Cutting a wheel with 8 spokes into fragments: lower bounds in the attractive Hubbard model

The nine sites have one orbital each, and the 16 bonds are 1–2–…–9, 1–8, 1–9, 2–9, 3–9, 4–9, 5–9, 6–9 and 7–9. The Hamiltonian is H = −t Σ hᵢⱼ + U Σ nᵢ↑nᵢ↓, where hᵢⱼ = Σσ (c†ᵢσ cⱼσ + h.c.) hops along a bond. Here t = 1 and U = −6, so energies are in units of t.

We bound E₀, the lowest energy of this finite lattice model with nine electrons, using interacting pieces of at most four sites.

Bounds are rounded outwards (lower ones down, upper ones up). Gaps and percentages come from the printed numbers.

From above, the best determinant found gives −29.619 and a Lanczos vector of spin 1/2 over 15,876 determinants gives E₀ ≤ −31.144, with a hopping energy of −10.5. For a lower bound, put xᵢ = nᵢ − 1 and qᵢ = xᵢ²/2. Since Σxᵢ = 0, the on-site terms equal −6Σqᵢ, and any multiple μΣxᵢ can be subtracted. If H is cut into pieces, E₀ is at least the sum of their lowest eigenvalues, each taken over all electron numbers N and spins S (Anderson's bound).

Start with the triangles. Each term is shared equally among those of the eight pieces that contain it. Here μ = 1.2. Like pieces share a row.

piece | how many | N, S | energy ≥
−h₁₂ − 0.5(h₁₉ + h₂₉) − 3(q₁ + q₂) − 0.75q₉ − 0.6(x₁ + x₂) − 0.15x₉ | 8 | 4, 0 | −4.754

So E₀ ≥ −8×4.754 = −38.032.

The next table tunes the shares, then adds a free-electron piece that spans the whole graph (its minimum is −Σ|one-electron levels|), and then lets overlapping pieces trade terms Sᵢ·Sⱼ, xᵢxⱼ and longer hops that cancel in the sum. Each entry has its own tuned μ.

pieces | how many | sites in each | equal | tuned | free piece | trades | gap/hopping energy | seconds
bonds | 16 | 2 | −48.31 | −48.24 | −38.83 | −38.83 | 73% | 0.4
connected triples | 36 | 3 | −41.02 | −37.19 | −36.57 | −36.32 | 49% | 2.2
triangles | 8 | 3 | −37.23 | −37.23 | −36.82 | −36.82 | 54% | 0.3
connected sets of four | 64 | 4 | −39.28 | −34.66 | −34.55 | −34.36 | 31% | 5.5
fused triangles (joined in pairs where they share a bond) | 8 | 4 | −35.44 | −34.66 | −34.55 | −34.37 | 31% | 0.5

For the connected sets of four, the three steps remove 57%, 1% and 2% of the equal shares' gap.

Here is a whole certificate on the fused triangles, with the shares from the column “trades” rounded. Here μ = 0.24. Copies are images under the symmetries of H. A piece's slack is its mean in the symmetry-averaged trial state less its bound.

piece | copies | N, S | energy ≥ | slack
−0.5(h₁₂ + h₂₃) − 0.3(h₁₉ + h₃₉) − 0.2h₂₉ − 0.53(q₁ + q₃) − 4.94q₂ − 0.75q₉ − 0.04(x₁ + x₃) − 0.16x₂ − 0.09x₉ − 0.04(x₁x₉ + x₃x₉) + 0.08x₂x₉ − 0.91(S₁·S₉ + S₃·S₉) + 1.82S₂·S₉ | 8 | 6, 0 | −4.148 | 0.390
−0.2(h₁₉ + h₂₉ + h₃₉ + h₄₉ + h₅₉ + h₆₉ + h₇₉ + h₈₉) + 0.48x₉ | 1 | free | −1.229 | 0.146

So E₀ ≥ −8×4.148 − 1.229 = −34.413. The slacks of all copies add up to 3.266, which is this certificate's gap up to rounding, and 96% of that lies in the piece on {1, 2, 3, 9} and its images. The best entry in the table of all the cuts gives −34.36 ≤ E₀ ≤ −31.144.